Gap of a deformed AKLT model on a decorated square lattice

Put a spin 2 on each vertex of degree 4 of the square lattice (the hubs), and 2 spins 1 along each edge. Ω is the valence-bond state with one spin-½ singlet on each bond, and with its amplitudes multiplied by √6/2 for each spin 1 in the state Sᶻ = 0. H sums, over neighbouring pairs, the projector on their states that never occur in Ω, which is its unique ground state. Bound the gap Δ on all large tori.

All bounds and ranges are rounded outwards (lower limits down, upper ones up). The percentage width comes from the printed bounds.

A star is a hub with ℓ sites on each leg. Its zero-energy states are labelled by a free spin ½ at the end of each leg. Their Gram matrix is the hub's symmetrizer, with each site multiplying its leg's σᶻ by −1/7 and σˣ, σʸ by −3/7. Normalized to mean 1, it has the eigenvalues
ℓ = 1: 0.7606 (×2), 1504/1715 (×6), 6976/7203 (×3), 1.041 (×2), 1.369 (×2), 1.492 (×1)
ℓ = 2: 0.9554 (×2), 0.9775 (×6), 0.9991 (×3), 1.001 (×2), 1.067 (×2), 1.090 (×1)

Neighbouring stars share 2ℓ − 2 sites. Let δ be the cosine of the least nonzero angle between their zero-energy spaces, which such Gram matrices determine. The projectors P on the stars' excited states obey {P,P′} ≥ −δ(P + P′), and other pairs commute. So ΣP has a gap of at least 1 − 4δ:
ℓ | shared sites b | (3/7)ᵇ, for comparison | δ ≤ | 1 − 4δ ≥ | seconds, including any work on the star's gap below
2 | 2 | 0.184 | 0.188 | 0.248 | 0.3

The star with ℓ = 1 can be diagonalized. Its lowest sectors:
Sᶻ | states | zero modes | next level ≥
0 | 71 | 6 | 0.105
1 | 65 | 4 | 0.1174
2 | 50 | 1 | 0.1659
3 | 31 | 0 | 0.2801
4 | 15 | 0 | 1.0087
Longer legs are glued on one at a time, each sharing one site with the star. Parts with gaps e and e′, whose zero-energy spaces meet at cosine d, have a joint gap of at least [e + e′ − √((e − e′)² + 4ee′d²)]/2. A star's terms add up to at least eP, and no bond lies in more than two stars, so H ≥ (e/2)ΣP.
For ℓ = 2, a leg has e′ ≥ 0.9999. The steps have d ≤ 0.553, 0.525, 0.497, 0.472 and leave e ≥ 0.0704, 0.0499, 0.037, 0.0285. So Δ ≥ 0.0285 × 0.248/2 ≥ 0.00353.

Upper bound. Act on Ω with Σ(−1)ⁱuᵢOᵢ over the spins 1 of one edge, which by symmetry gives a state orthogonal to it. On that edge and its two hubs, Ω is an unknown mixture within 16 zero-energy states, so the trial energy lies between the extreme eigenvalues of a problem of that size:
O | u | trial energy
Sᶻ | 1, 1 | 0.456 to 0.775
S⁺ | 1, 1 | 0.28 to 0.661

So the model is gapped, with 0.00353 ≤ Δ ≤ 0.661, a width of 99% of the upper bound.